# Completing a square for each off-diagonal term: 2 electrons in 4 orbitals of TiH₄ with its Ti–H5 bond stretched to 2.80 Å

TiH₄, tetrahedral at the metal, with its Ti–H5 bond stretched from 1.73 to 2.80 Å. Bond lengths in Å: Ti–H4 1.73. We keep 2 electrons in 4 localized RHF/def2-SVP orbitals, and freeze the other 24. Filled in the mean field: 1 = σ(Ti–H4). Empty: 2 = d(Ti), 3 = d′(Ti), 4 = σ*(Ti–H4). Only the repulsion integrals that round to at least 20 millihartree in size are kept, and the mean field of the others is included in h.

H = Σ h_pq E_pq + ½ Σ (pq|rs) (E_pq E_rs − δ_qr E_ps), where E_pq = a†_p↑ a_q↑ + a†_p↓ a_q↓. It is defined by these rounded integrals, in units of 5 millihartree, with h_pq = h_qp and (pq|rs) = (qp|rs) = (rs|pq). Any others are zero.
h11 = −207, h22 = −141, h33 = −141, h44 = −111, h14 = 16
(11|11) = 106, (11|22) = 74, (11|33) = 74, (11|44) = 81, (22|22) = 127, (22|33) = 116, (22|44) = 89, (33|33) = 127, (33|44) = 89, (44|44) = 84
(14|14) = 22, (23|23) = 6
(11|14) = −16, (22|14) = 21, (33|14) = 21

Proved bounds are rounded outwards, the gaps between them come from the printed numbers, and a number after “at most” is rounded up. Means, estimates and other approximate numbers below are rounded one at a time, so a list of them can miss its exact total in the last digit, and one that shows as zero may just be small. The bounds and gains that are used to compare choices come from unrounded coefficients, so a proof with rounded ones can differ from them. Choices that are combined are tuned again together, so their gains do not simply add.

The aim is to bound the lowest energy E with one up and one down electron from below, by using the Cauchy–Schwarz inequality to trade every term that moves electrons for terms that only count them.

## A trial state

H is small enough to diagonalize numerically, so we use the ground state and its energy to choose a short trial state, allowing up to nine configurations and 30 determinants in all. For an upper bound, mix these configurations, where |↑00↓⟩ means a†_1↑ a†_4↓ acting on the vacuum, and so on:
φ1 = |2000⟩
φ2 = |0002⟩
φ3 = |↑00↓⟩ − |↓00↑⟩
The determinant |2000⟩ has the energy −2·207 + 106 = −308. By the Slater–Condon rules, the lower triangle of ⟨φi|H + 308|φj⟩ is
φ1: 0
φ2: 22, 170
φ3: 0, 32, 186
Take ψ = 50 φ1 − 7 φ2 + φ3. Then ⟨ψ|H + 308|ψ⟩ = −7332 and ⟨ψ|ψ⟩ = 2551, so E ≤ −308 − 7332/2551 ≤ −310.87.

## The terms to pay for

Write a1 = a_1↑ and b1 = a_1↓, x1 = a1†a1 and y1 = b1†b1 for their occupations, x1′ = 1 − x1, and so on. Let D be the part of H that is diagonal in these occupations. The ground state can be taken even or odd under reversing all spins. Then a term and its mirror image have the same mean, so we add their coefficients, and we average over each determinant and its mirror image. Measured from −308, D has the values
|2000⟩ 0, |↑↓00⟩ 34, |↑0↓0⟩ 34, |↑00↓⟩ 71, |0↑↓0⟩ 142, |0↑0↓⟩ 145, |00↑↓⟩ 145, |0200⟩ 153, |0020⟩ 153, |0002⟩ 170

The amplitude of a single hop can depend on the other occupations. Wherever the hop can act, we can rewrite it by using x + x′ = 1 and the fixed numbers of electrons: the x add up to 1 and the y add up to 1. We choose the form whose pieces will be cheapest, which usually means factors that are rarely 1 in ψ:
a4†a1: 32 − 32 y1 + 42 x2 + 42 y2 + 42 x3 + 42 y3 becomes 74 y2 + 74 y3 + 32 y4

The rest of H is then Σ t (X + X†), with these terms.

| term | X | t | 2t ⟨X⟩ in ψ |
| --- | --- | --- | --- |
| 1 | a1†b4†b1a4 | 22 | 0.02 |
| 2 | a2†b3†b2a3 | 6 | 0.00 |
| 3 | a3†b3†b2a2 | 6 | 0.00 |
| 4 | a4†b4†b1a1 | 22 | −6.04 |
| 5 | y2a4†a1 | 74 | 0.00 |
| 6 | y3a4†a1 | 74 | 0.00 |
| 7 | y4a4†a1 | 32 | −0.18 |

## Choosing how to factor each term

If X = ±A†B, and α and β are positive with αβ ≥ t², then
α A†A + β B†B + t (X + X†) = (αA ± tB)†(αA ± tB)/α + (β − t²/α) B†B ≥ 0.
So the term can be traded for −α A†A − β B†B, which is diagonal. In a state where these two have the means p and q, the best ratio is α/β = q/p, and the trade costs 2|t| √(pq). We want the factoring with the smallest pq, among those with at most two fermion operators in each factor. To estimate p and q, use ψ, adding 0.001 to the probability of every determinant, without normalizing again, so that none is free.

Term 1, a1†b4†b1a4:
(b4a1)†(b1a4): ⟨x1y4⟩ ≈ 0.0014 and ⟨x4y1⟩ ≈ 0.0014, which costs about 0.06
−(b1†a1)†(b4†a4): ⟨x1y1′⟩ ≈ 0.0034 and ⟨x4y4′⟩ ≈ 0.0034, which costs about 0.15
(a4†a1)†(b4†b1): ⟨x1x4′⟩ ≈ 0.9844 and ⟨y1y4′⟩ ≈ 0.9844, which costs about 43.31
(b1†b4)†(a1†a4): ⟨y1′y4⟩ ≈ 0.0236 and ⟨x1′x4⟩ ≈ 0.0236, which costs about 1.04
−(a4†b4)†(a1†b1): ⟨x4′y4⟩ ≈ 0.0034 and ⟨x1′y1⟩ ≈ 0.0034, which costs about 0.15
(a4†b1†)†(a1†b4†): ⟨x4′y1′⟩ ≈ 0.0094 and ⟨x1′y4′⟩ ≈ 0.0094, which costs about 0.41
Take (b4a1)†(b1a4).

Term 4, a4†b4†b1a1:
(b4a4)†(b1a1): ⟨x4y4⟩ ≈ 0.02021 and ⟨x1y1⟩ ≈ 0.98101, which costs about 6.20
−(b1†a4)†(b4†a1): ⟨x4y1′⟩ ≈ 0.0222 and ⟨x1y4′⟩ ≈ 0.9830, which costs about 6.50
(a1†a4)†(b4†b1): ⟨x1′x4⟩ ≈ 0.0236 and ⟨y1y4′⟩ ≈ 0.9844, which costs about 6.71
(b1†b4)†(a4†a1): ⟨y1′y4⟩ ≈ 0.0236 and ⟨x1x4′⟩ ≈ 0.9844, which costs about 6.71
−(a1†b4)†(a4†b1): ⟨x1′y4⟩ ≈ 0.0222 and ⟨x4′y1⟩ ≈ 0.9830, which costs about 6.50
(a1†b1†)†(a4†b4†): ⟨x1′y1′⟩ ≈ 0.0282 and ⟨x4′y4′⟩ ≈ 0.9890, which costs about 7.35
Take (b4a4)†(b1a1).

Term 5, y2a4†a1:
(b2a4)†(b2a1): ⟨x4y2⟩ ≈ 0.001 and ⟨x1y2⟩ ≈ 0.001, which costs about 0.15
−(a1†b2)†(a4†b2): ⟨x1′y2⟩ ≈ 0.003 and ⟨x4′y2⟩ ≈ 0.003, which costs about 0.44
(y2)†(a4†a1): ⟨y2⟩ ≈ 0.004 and ⟨x1x4′⟩ ≈ 0.984, which costs about 9.29
(a1†a4)†(y2): ⟨x1′x4⟩ ≈ 0.0236 and ⟨y2⟩ ≈ 0.0040, which costs about 1.44
Take (b2a4)†(b2a1).

Term 7, y4a4†a1:
(b4a4)†(b4a1): ⟨x4y4⟩ ≈ 0.0202 and ⟨x1y4⟩ ≈ 0.0014, which costs about 0.34
−(a1†b4)†(a4†b4): ⟨x1′y4⟩ ≈ 0.0222 and ⟨x4′y4⟩ ≈ 0.0034, which costs about 0.56
(y4)†(a4†a1): ⟨y4⟩ ≈ 0.0236 and ⟨x1x4′⟩ ≈ 0.9844, which costs about 9.75
(a1†a4)†(y4): ⟨x1′x4⟩ ≈ 0.0236 and ⟨y4⟩ ≈ 0.0236, which costs about 1.51
Take (b4a4)†(b4a1).

## Balancing the squares

Factor the other terms by the same rule. The bound will be the lowest value of what is left of D, so no determinant may be lowered too far. Each proof is tuned with a small margin for rounding and a slight preference for small α and β, which can lower its bound a little. With the ratios that suit ψ, |↑00↓⟩ would be left at about −12.0. Shifting the ratios numerically, to make the lowest value as high as possible, gives these.

| term | t | X | α A†A | β B†B | slack in ψ |
| --- | --- | --- | --- | --- | --- |
| 1 | 22 | (b4a1)†(b1a4) | 22 x1y4 | 22 x4y1 | 0.03 |
| 2 | 6 | (b3a2)†(b2a3) | 6 x2y3 | 6 x3y2 | 0.00 |
| 3 | 6 | (b3a3)†(b2a2) | 6 x3y3 | 6 x2y2 | 0.00 |
| 4 | 22 | (b4a4)†(b1a1) | 162 x4y4 | 2.99 x1y1 | 0.01 |
| 5 | 74 | (b2a4)†(b2a1) | 74.2 x4y2 | 73.81 x1y2 | 0.00 |
| 6 | 74 | (b3a4)†(b3a1) | 74.2 x4y3 | 73.81 x1y3 | 0.00 |
| 7 | 32 | (b4a4)†(b4a1) | 9.95 x4y4 | 103 x1y4 | 0.06 |

What is left of D is
|2000⟩ −2.99, |↑↓00⟩ −2.905, |↑0↓0⟩ −2.905, |↑00↓⟩ −2.5, |0↑↓0⟩ 136, |0↑0↓⟩ 107.9, |00↑↓⟩ 107.9, |0200⟩ 147, |0020⟩ 147, |0002⟩ −1.95
Its lowest value gives E ≥ −308 − 2.99 = −310.99. That is at most 0.12 below the upper bound. The slacks in the table account for 0.10, and determinants that are left above the lowest for 0.02.

## Looking for better squares

No ratios can do much better with these squares, because they can't rule out a mixture of determinants with about these probabilities, each including its mirror image, in which the terms lower the energy by as much as the squares allow:
|2000⟩ 0.979, |↑00↓⟩ 0.0034, |0002⟩ 0.018
These are rounded, and any under 0.000001 are left out, so they may not add up to exactly 1.

A new square can help only if it rules that mixture out.
- Another factoring can help only if its pq is smaller for the mixture.
- Putting 1 = a†a + aa† between A† and B, for any spin orbital, gives factors with one more fermion operator, which lower fewer determinants.
- A square of two products lets its term lower the energy, whatever its sign in ψ. If the term doesn't really lower the energy, add a third product that cancels the other two on ψ. Its cross terms change other terms' coefficients.

For each term, we scan all the other factorings, and all the ways to insert 1 just once in its present factoring, to find which cost least for the mixture. We also scan the terms' factors for a third product that cancels well. The candidates are the most promising few of each kind, judged by their costs and by the terms' signs in ψ.

With the best unrounded ratios, the squares so far give about −310.97. Here are the candidates that the scan picks, with costs from the unrounded probabilities, and each with the rise from that when all the ratios are balanced again (computed, not proved).
1. Factor some of term 1 as −(b1†a1)†(b4†a4). Its cost for the mixture goes from 0.07 to 0.07. Rise: 0.00.
2. Square b4a1 + b1a4 + 0.29 b4a4 for term 1. That term's full cost for the mixture is 0.07, and it contributes 0.02 in ψ. Rise: 0.08.
3. Factor some of term 2 as −(b2†a2)†(b3†a3). Its cost for the mixture goes from 0.00 to 0.00. Rise: 0.00.
We add them in turn, largest rise first, and keep up to four that each gain more than 0.03 plus 6% of the gap to the upper bound, both alone and on top of those already kept. If together they close less than 15% of that gap, we keep none.
Take candidate 2, for a bound of about −310.89.

We scan again, and try two candidates, but none raises the bound by as much as 0.01 (computed, not proved).

## The improved proof

With |A|² = A†A, subtract
28.6|b4a1 + b1a4 + 0.29 b4a4|², which takes 28.6 x1y4 + 28.6 x4y1 + 2.40526 x4y4 from D
That leaves t = −6.6 for term 1 and t = 15.412 for term 7.

| term | t | X | α A†A | β B†B | slack in ψ |
| --- | --- | --- | --- | --- | --- |
| 1 | −6.6 | (b4a1)†(b1a4) | 6.6 x1y4 | 6.6 x4y1 | 0.00 |
| 2 | 6 | (b3a2)†(b2a3) | 6 x2y3 | 6 x3y2 | 0.00 |
| 3 | 6 | (b3a3)†(b2a2) | 6 x3y3 | 6 x2y2 | 0.00 |
| 4 | 22 | (b4a4)†(b1a1) | 166 x4y4 | 2.92 x1y1 | 0.01 |
| 5 | 74 | (b2a4)†(b2a1) | 74.4 x4y2 | 73.61 x1y2 | 0.00 |
| 6 | 74 | (b3a4)†(b3a1) | 74.4 x4y3 | 73.61 x1y3 | 0.00 |
| 7 | 15.412 | (b4a4)†(b4a1) | 3.09 x4y4 | 76.9 x1y4 | 0.00 |

What is left of D is
|2000⟩ −2.92, |↑↓00⟩ −2.805, |↑0↓0⟩ −2.805, |↑00↓⟩ −2.65, |0↑↓0⟩ 136, |0↑0↓⟩ 107.8, |00↑↓⟩ 107.8, |0200⟩ 147, |0020⟩ 147, |0002⟩ −1.49526
Its lowest value gives E ≥ −308 − 2.92 = −310.92. That is at most 0.05 below the upper bound. The slacks in the table account for 0.01, the squares of three products for 0.00, and determinants that are left above the lowest for 0.03. Rounding accounts for the remaining 0.01.

## Result

So −310.92 ≤ E ≤ −310.87 is proved for this Hamiltonian. The window is 0.05 wide (about 0.25 millihartree), against the 2.87 by which the upper bound lies below the lowest determinant. Diagonalizing in floating point gives E ≈ −310.89, which isn't part of the proof.

# The same method for the π electrons of nitrous acid with its O1–N bond stretched to 1.85 Å

Nitrous acid (HNO₂, SMILES ON=O, with its heavy atoms numbered from the left), with its O1–N bond stretched from 1.33 to 1.85 Å. Bond lengths in Å: N–O3 1.19. We keep 4 electrons in 3 localized RHF/def2-SVP orbitals, and freeze the other 20. Filled in the mean field: 1 = π(N–O3), 2 = p(O1). Empty: 3 = π*(N–O3). Only the repulsion integrals that round to at least 10 millihartree in size are kept, and the mean field of the others is included in h.

H = Σ h_pq E_pq + ½ Σ (pq|rs) (E_pq E_rs − δ_qr E_ps), where E_pq = a†_p↑ a_q↑ + a†_p↓ a_q↓. It is defined by these rounded integrals, in units of 5 millihartree, with h_pq = h_qp and (pq|rs) = (qp|rs) = (rs|pq). Any others are zero.
h11 = −347, h22 = −340, h33 = −279, h12 = −5, h13 = −1, h23 = 2
(11|11) = 121, (11|22) = 45, (11|33) = 114, (22|22) = 151, (22|33) = 51, (33|33) = 122
(13|13) = 36, (23|23) = 3
(11|13) = −13, (11|23) = 7, (22|13) = 7, (22|23) = −13, (33|13) = 6, (33|23) = 7
(12|13) = 4

The aim is to bound the lowest energy E with two up and two down electrons from below, by using the Cauchy–Schwarz inequality to trade every term that moves electrons for terms that only count them.

## A trial state

H is small enough to diagonalize numerically, so we use the ground state and its energy to choose a short trial state, allowing up to nine configurations and 30 determinants in all. For an upper bound, mix these configurations, where |↑2↓⟩ means a†_1↑ a†_2↑ a†_2↓ a†_3↓ acting on the vacuum, and so on:
φ1 = |220⟩
φ2 = |022⟩
φ3 = |↑2↓⟩ − |↓2↑⟩
The determinant |220⟩ has the energy −2·347 − 2·340 + 121 + 151 + 4·45 = −922. By the Slater–Condon rules, the lower triangle of ⟨φi|H + 922|φj⟩ is
φ1: 0
φ2: 36, 155
φ3: 0, 38, 212
Take ψ = 50 φ1 − 11 φ2 + 2 φ3. Then ⟨ψ|H + 922|ψ⟩ = −21669 and ⟨ψ|ψ⟩ = 2629, so E ≤ −922 − 21669/2629 ≤ −930.24.

## The terms to pay for

The ground state can be taken even or odd under reversing all spins. Then a term and its mirror image have the same mean, so we add their coefficients, and we average over each determinant and its mirror image. Measured from −922, D has the values
|220⟩ 0, |2↑↓⟩ 63, |↑2↓⟩ 70, |↑↓2⟩ 135, |022⟩ 155, |202⟩ 297

The amplitude of a single hop can depend on the other occupations. Wherever the hop can act, we can rewrite it by using x + x′ = 1 and the fixed numbers of electrons: the x′ add up to 1 and the y′ add up to 1. We choose the form whose pieces will be cheapest, which usually means factors that are rarely 1 in ψ:
a2†a1: −10 becomes −10 y1′ − 10 y2′ − 10 y3′
a3†a1: −2 − 26 y1 + 14 x2 + 14 y2 + 12 y3 becomes 38 y1′ − 2 y2′
a3†a2: 4 + 6 x1 + 14 y1 − 26 y2 + 14 y3 becomes −2 y1′ + 38 y2′ − 2 y3′

The rest of H is then Σ t (X + X†), with these terms.

| term | X | t | 2t ⟨X⟩ in ψ |
| --- | --- | --- | --- |
| 1 | a1†b3†b1a2 | 8 | 0.00 |
| 2 | a1†b3†b1a3 | 36 | 0.11 |
| 3 | a2†b3†b1a1 | 8 | 0.00 |
| 4 | a2†b3†b2a3 | 3 | 0.00 |
| 5 | a3†b3†b1a1 | 36 | −15.06 |
| 6 | a3†b3†b2a2 | 3 | 0.00 |
| 7 | y1′a2†a1 | −10 | 0.00 |
| 8 | y2′a2†a1 | −10 | 0.00 |
| 9 | y3′a2†a1 | −10 | 0.00 |
| 10 | y1′a3†a1 | 38 | −0.64 |
| 11 | y2′a3†a1 | −2 | 0.00 |
| 12 | y1′a3†a2 | −2 | 0.00 |
| 13 | y2′a3†a2 | 38 | 0.00 |
| 14 | y3′a3†a2 | −2 | 0.00 |

## Choosing how to factor each term

Term 2, a1†b3†b1a3:
(b3a1)†(b1a3): ⟨x1y3⟩ ≈ 0.0055 and ⟨x3y1⟩ ≈ 0.0055, which costs about 0.40
−(b1†a1)†(b3†a3): ⟨x1y1′⟩ ≈ 0.0035 and ⟨x3y3′⟩ ≈ 0.0035, which costs about 0.25
(a3†a1)†(b3†b1): ⟨x1x3′⟩ ≈ 0.95545 and ⟨y1y3′⟩ ≈ 0.95545, which costs about 68.79
(b1†b3)†(a1†a3): ⟨y1′y3⟩ ≈ 0.0505 and ⟨x1′x3⟩ ≈ 0.0505, which costs about 3.64
−(a3†b3)†(a1†b1): ⟨x3′y3⟩ ≈ 0.0035 and ⟨x1′y1⟩ ≈ 0.0035, which costs about 0.25
(a3†b1†)†(a1†b3†): ⟨x3′y1′⟩ ≈ 0.0025 and ⟨x1′y3′⟩ ≈ 0.0025, which costs about 0.18
Take (a3†b1†)†(a1†b3†).

Term 5, a3†b3†b1a1:
(b3a3)†(b1a1): ⟨x3y3⟩ ≈ 0.05003 and ⟨x1y1⟩ ≈ 0.95493, which costs about 15.74
−(b1†a3)†(b3†a1): ⟨x3y1′⟩ ≈ 0.048 and ⟨x1y3′⟩ ≈ 0.953, which costs about 15.40
(a1†a3)†(b3†b1): ⟨x1′x3⟩ ≈ 0.0505 and ⟨y1y3′⟩ ≈ 0.9555, which costs about 15.82
(b1†b3)†(a3†a1): ⟨y1′y3⟩ ≈ 0.0505 and ⟨x1x3′⟩ ≈ 0.9555, which costs about 15.82
−(a1†b3)†(a3†b1): ⟨x1′y3⟩ ≈ 0.048 and ⟨x3′y1⟩ ≈ 0.953, which costs about 15.40
(a1†b1†)†(a3†b3†): ⟨x1′y1′⟩ ≈ 0.047 and ⟨x3′y3′⟩ ≈ 0.952, which costs about 15.23
Take (a1†b1†)†(a3†b3†).

Term 9, y3′a2†a1:
(b3†a2)†(b3†a1): ⟨x2y3′⟩ ≈ 0.954 and ⟨x1y3′⟩ ≈ 0.953, which costs about 19.07
−(a1†b3†)†(a2†b3†): ⟨x1′y3′⟩ ≈ 0.003 and ⟨x2′y3′⟩ ≈ 0.001, which costs about 0.03
(y3′)†(a2†a1): ⟨y3′⟩ ≈ 0.955 and ⟨x1x2′⟩ ≈ 0.003, which costs about 1.07
(a1†a2)†(y3′): ⟨x1′x2⟩ ≈ 0.05055 and ⟨y3′⟩ ≈ 0.95545, which costs about 4.40
Take −(a1†b3†)†(a2†b3†).

Term 10, y1′a3†a1:
(b1†a3)†(b1†a1): ⟨x3y1′⟩ ≈ 0.0480 and ⟨x1y1′⟩ ≈ 0.0035, which costs about 0.99
−(a1†b1†)†(a3†b1†): ⟨x1′y1′⟩ ≈ 0.04703 and ⟨x3′y1′⟩ ≈ 0.00252, which costs about 0.83
(y1′)†(a3†a1): ⟨y1′⟩ ≈ 0.05055 and ⟨x1x3′⟩ ≈ 0.95545, which costs about 16.70
(a1†a3)†(y1′): ⟨x1′x3⟩ ≈ 0.0505 and ⟨y1′⟩ ≈ 0.0505, which costs about 3.84
Take −(a1†b1†)†(a3†b1†).

## Balancing the squares

Factor the other terms by the same rule. With the ratios that suit ψ, |↑2↓⟩ would be left at about −54.3. Shifting the ratios numerically, to make the lowest value as high as possible, gives these.

| term | t | X | α A†A | β B†B | slack in ψ |
| --- | --- | --- | --- | --- | --- |
| 1 | 8 | (a2†b1†)†(a1†b3†) | 68 x2′y1′ | 0.95 x1′y3′ | 0.00 |
| 2 | 36 | (a3†b1†)†(a1†b3†) | 36 x3′y1′ | 36 x1′y3′ | 0.22 |
| 3 | 8 | (a1†b1†)†(a2†b3†) | 1.37 x1′y1′ | 47 x2′y3′ | 0.06 |
| 4 | 3 | (a3†b2†)†(a2†b3†) | 3 x3′y2′ | 3 x2′y3′ | 0.00 |
| 5 | 36 | (a1†b1†)†(a3†b3†) | 143 x1′y1′ | 9.07 x3′y3′ | 0.14 |
| 6 | 3 | (a2†b2†)†(a3†b3†) | 193 x2′y2′ | 0.05 x3′y3′ | 0.05 |
| 7 | −10 | −(a1†b1†)†(a2†b1†) | 0.55 x1′y1′ | 183 x2′y1′ | 0.03 |
| 8 | −10 | −(a1†b2†)†(a2†b2†) | 11.3 x1′y2′ | 8.85 x2′y2′ | 0.00 |
| 9 | −10 | −(a1†b3†)†(a2†b3†) | 3.59 x1′y3′ | 27.9 x2′y3′ | 0.01 |
| 10 | 38 | −(a1†b1†)†(a3†b1†) | 17.83 x1′y1′ | 81 x3′y1′ | 0.31 |
| 11 | −2 | −(a1†b2†)†(a3†b2†) | 6.1 x1′y2′ | 0.66 x3′y2′ | 0.00 |
| 12 | −2 | −(a2†b1†)†(a3†b1†) | 17 x2′y1′ | 0.24 x3′y1′ | 0.00 |
| 13 | 38 | −(a2†b2†)†(a3†b2†) | 102 x2′y2′ | 14.16 x3′y2′ | 0.00 |
| 14 | −2 | −(a2†b3†)†(a3†b3†) | 47 x2′y3′ | 0.09 x3′y3′ | 0.09 |

What is left of D is
|220⟩ −9.21, |2↑↓⟩ −8.36, |↑2↓⟩ −8.89, |↑↓2⟩ −7.7, |022⟩ −7.75, |202⟩ −6.85
Its lowest value gives E ≥ −922 − 9.21 = −931.21. That is at most 0.97 below the upper bound. The slacks in the table account for 0.91, and determinants that are left above the lowest for 0.07. Rounding accounts for the remaining −0.01.

## Looking for better squares

No ratios can do much better with these squares, because they can't rule out a mixture of determinants with about these probabilities, each including its mirror image, in which the terms lower the energy by as much as the squares allow:
|220⟩ 0.915, |2↑↓⟩ 0.0032, |↑2↓⟩ 0.025, |↑↓2⟩ 0.00033, |022⟩ 0.057, |202⟩ 0.00022
These are rounded, and any under 0.000001 are left out, so they may not add up to exactly 1.

With the best unrounded ratios, the squares so far give about −931.10. Here are the candidates that the scan picks, with costs from the unrounded probabilities, and each with the rise from that when all the ratios are balanced again (computed, not proved).
1. Square a3†b1† + a1†b3† − 0.36 a1†b1† for term 2. That term's full cost for the mixture is 0.89, and it contributes 0.11 in ψ. Rise: 0.63.
2. Square a1†b1† + a2†b3† + 0.22 a3†b3† for term 3. That term's full cost for the mixture is 0.15, and it contributes 0.00 in ψ. Rise: 0.18.
3. Factor some of term 4 as (b2†b3)†(a2†a3). Its cost for the mixture goes from 0.01 to 0.01. Rise: 0.00.
4. Square a1†b3† + a2†b3† − 0.18 a1†b1† for term 9. That term's full cost for the mixture is 0.09, and it contributes 0.00 in ψ. Rise: 0.00.
5. Factor some of term 11 as (b2†a3)†(b2†a1). Its cost for the mixture goes from 0.00 to 0.00. Rise: 0.00.
Take candidates 1 and 2, for a bound of about −930.32.

We scan again, and try five candidates, but none raises the bound by as much as 0.01 (computed, not proved).

## The improved proof

With |A|² = A†A, subtract
40.1|a3†b1† + a1†b3† − 0.36 a1†b1†|², which takes 40.1 x3′y1′ + 40.1 x1′y3′ + 5.19696 x1′y1′ from D
8|a1†b1† + a2†b3† + 0.22 a3†b3†|², which takes 8 x1′y1′ + 8 x2′y3′ + 0.3872 x3′y3′ from D
That leaves t = −4.1 for term 2, t = 0 for term 3, t = 34.24 for term 5, t = 9.128 for term 10 and t = −0.24 for term 14.

| term | t | X | α A†A | β B†B | slack in ψ |
| --- | --- | --- | --- | --- | --- |
| 1 | 8 | (a2†b1†)†(a1†b3†) | 26.5 x2′y1′ | 2.42 x1′y3′ | 0.00 |
| 2 | −4.1 | (a3†b1†)†(a1†b3†) | 4.1 x3′y1′ | 4.1 x1′y3′ | 0.00 |
| 4 | 3 | (a3†b2†)†(a2†b3†) | 3 x3′y2′ | 3 x2′y3′ | 0.00 |
| 5 | 34.24 | (a1†b1†)†(a3†b3†) | 147 x1′y1′ | 7.98 x3′y3′ | 0.03 |
| 6 | 3 | (a2†b2†)†(a3†b3†) | 261 x2′y2′ | 0.04 x3′y3′ | 0.04 |
| 7 | −10 | −(a1†b1†)†(a2†b1†) | 0.45 x1′y1′ | 225 x2′y1′ | 0.02 |
| 8 | −10 | −(a1†b2†)†(a2†b2†) | 11.1 x1′y2′ | 9.01 x2′y2′ | 0.00 |
| 9 | −10 | −(a1†b3†)†(a2†b3†) | 3.02 x1′y3′ | 33.2 x2′y3′ | 0.00 |
| 10 | 9.128 | −(a1†b1†)†(a3†b1†) | 1.37 x1′y1′ | 61 x3′y1′ | 0.00 |
| 11 | −2 | −(a1†b2†)†(a3†b2†) | 2 x1′y2′ | 2 x3′y2′ | 0.00 |
| 12 | −2 | −(a2†b1†)†(a3†b1†) | 6.6 x2′y1′ | 0.61 x3′y1′ | 0.00 |
| 13 | 38 | −(a2†b2†)†(a3†b2†) | 34.06 x2′y2′ | 42.4 x3′y2′ | 0.00 |
| 14 | −0.24 | −(a2†b3†)†(a3†b3†) | 23 x2′y3′ | 0.01 x3′y3′ | 0.01 |

What is left of D is
|220⟩ −8.4172, |2↑↓⟩ 5.7, |↑2↓⟩ −7.725, |↑↓2⟩ −0.6, |022⟩ −7.01696, |202⟩ −7.07
Its lowest value gives E ≥ −922 − 8.4172 = −930.4172. That is at most 0.18 below the upper bound. The slacks in the table account for 0.10, the squares of three products for 0.00, and determinants that are left above the lowest for 0.07. Rounding accounts for the remaining 0.01.

## Result

So, rounding outwards, −930.42 ≤ E ≤ −930.24 is proved for this Hamiltonian. The window is 0.18 wide (about 0.90 millihartree), against the 8.24 by which the upper bound lies below the lowest determinant. Diagonalizing in floating point gives E ≈ −930.31, which isn't part of the proof.